Closed-walk bounds for the Γ-matrix Kitaev model on a bond-depleted diamond lattice, K = (2, 3, 2, 3)

Spins 3/2, each with five anticommuting Hermitian matrices Γ that square to 1, sit on an infinite diamond lattice with 1/8 of its bonds removed. Its 3D cell has four sites (A1, A2, B1, B2), and B2(−1,0,0) is B2 shifted by (−1,0,0) cells. Each cell's seven bonds form four symmetry classes:
class 1, K₁ = 2: A1–A2 (making dimers)
class 2, K₂ = 3: A1–B2, A1–B2(−1,0,0), A2–B1, A2–B1(−1,0,0) (making chains)
class 3, K₃ = 2: B1–B2(0,0,−1) (making dimers)
class 4, K₄ = 3: A1–A2(0,1,0) (making dimers)
A site uses a different Γ for each of its bonds in H = Σ K ΓᵢΓⱼ. Bound the ground-state energy per site, e, without assuming a flux sector.

Bounds are rounded outwards (lower ones down, upper ones up). Gaps come from the printed bounds.

Kitaev's mapping turns H into free Majorana fermions with conserved bond signs uᵢⱼ = −uⱼᵢ = ±1. For the best signs, e = −⟨|ε|⟩/2, averaged over the eigenvalues ε of Mᵢⱼ = iKuᵢⱼ. Row sums show |ε| ≤ 11. The moments μₙ = ⟨εⁿ⟩ count closed walks, and odd loops cancel against their reverses. Let w₁, w₂, w₃, w₄ be the mean product of iu around these loops, from −1 (π flux) to 1:
w₁: A1–B2–A1(1,0,0)–A2(1,1,0)–B1(0,1,0)–A2(0,1,0), one hexagon a cell
w₂: A1–A2–B1–A2(1,0,0)–A1(1,0,0)–B2, one hexagon a cell
w₃: A1–B2–B1(0,0,1)–A2(0,0,1)–B1(−1,0,1)–B2(−1,0,0), one hexagon a cell
w₄: A1–A2–B1–A2(1,0,0)–A1(1,0,0)–A2(1,1,0)–B1(0,1,0)–A2(0,1,0), two octagons a cell
With ΣK² = 31 at A1 and 22 at B1,
  μ₂ = 53/2
  μ₄ = 2453/2
  μ₆ = 133697/2 + 2187w₁ + 972w₂ + 972w₃
  μ₈ = 7891685/2 + 332424w₁ + 160704w₂ + 137376w₃ + 23328w₄
  μ₁₀ = 488642693/2 + 35374725w₁ + 18338400w₂ + 14212260w₃ + 4898880w₄ + 1855305v
where −1 ≤ v ≤ 1 averages the 19 further loops a cell that 10 steps can trace.

Cauchy–Schwarz gives e ≥ −√μ₂/2 ≥ −2.5740. An even polynomial that touches t = |ε| from above at 3 and 8 uses more:
  83520 + 13465t² − 170t⁴ + t⁶ − 63888t = (t − 3)²(t − 8)²(145 + 22t + t²) ≥ 0.
Averaging gives 63888⟨|ε|⟩ ≤ 298686 + 2187w₁ + 972w₂ + 972w₃, which is at most 302817, at w₁ = 1, w₂ = 1 and w₃ = 1. So e ≥ −100939/42592 > −2.3700.

For a trial sector, take u = 1 along each bond as listed, but −1 on A1–A2(0,1,0), repeated in every cell. Then w₁ = 1, w₂ = 1, w₃ = 1 and w₄ = 1, and this sector has μ₄ = 2453/2 and μ₆ = 141959/2. Hölder's inequality gives e ≤ −√(μ₂³/μ₄)/2 ≤ −1.9476, and polynomials under |ε| of degree 8, 12 and 32 give −2.1731, −2.2402 and −2.2995. An uncertified band sum is −2.3057.

Any even polynomial above |ε| on [0, 11] bounds e from below once every loop is given its worst flux. A linear program picks one of each degree, and Sturm's theorem checks it. The last two columns describe the uncertified optimum, and like the gap they use the loop relations.
degree | loop types | e ≥ | with loop relations | relative gap to −2.2995 | touches at t | w₁, w₂, w₃, w₄
2 | 0 | −2.5740 | −2.5740 | 12% | 5.1 | –
4 | 0 | −2.4668 | −2.4668 | 7.3% | 4.6, 11.0 | –
6 | 3 | −2.3650 | −2.3650 | 2.8% | 3.4, 7.9 | 1, 1, 1
8 | 4 | −2.3533 | −2.3504 | 2.2% | 3.2, 7.5, 11.0 | 1, 1, 1, 1
10 | 14 | −2.3341 | −2.3287 | 1.3% | 2.6, 6.1, 8.7 | 1, 1, 1, 1
12 | 31 | −2.3327 | −2.3242 | 1.1% | 2.5, 5.8, 8.5, 11.0 | 1, 1, 1, 1
14 | 130 | −2.3320 | −2.3166 | 0.74% | 2.1, 4.9, 7.5, 9.1 | 1, 1, 1, 1
Loops of types 1 and 2 merge into one of type 4, whose sign is their product. That relation requires w₁ + w₂ − w₄ ≤ 1. Without the relations, the optimum at degree 8 has w₁ = 1, w₂ = 1 and w₄ = −1, which makes the left side 3.

The best lower bound is the table's entry for degree 14 with loop relations, from a separate polynomial that isn't printed. So −2.3166 ≤ e ≤ −2.2995. At degree 14 with the loop relations, w₁ ≤ −0.04 would force e ≥ −2.2992, so over 48% of those hexagons have zero flux; and w₃ ≤ 0.08 would force e ≥ −2.2993, so over 54% of those hexagons have zero flux. The 0.0171 between the bounds is too wide for this energy argument to fix the sign of w₁ or w₂. Only w₁, w₂ and w₃ were tested in this way.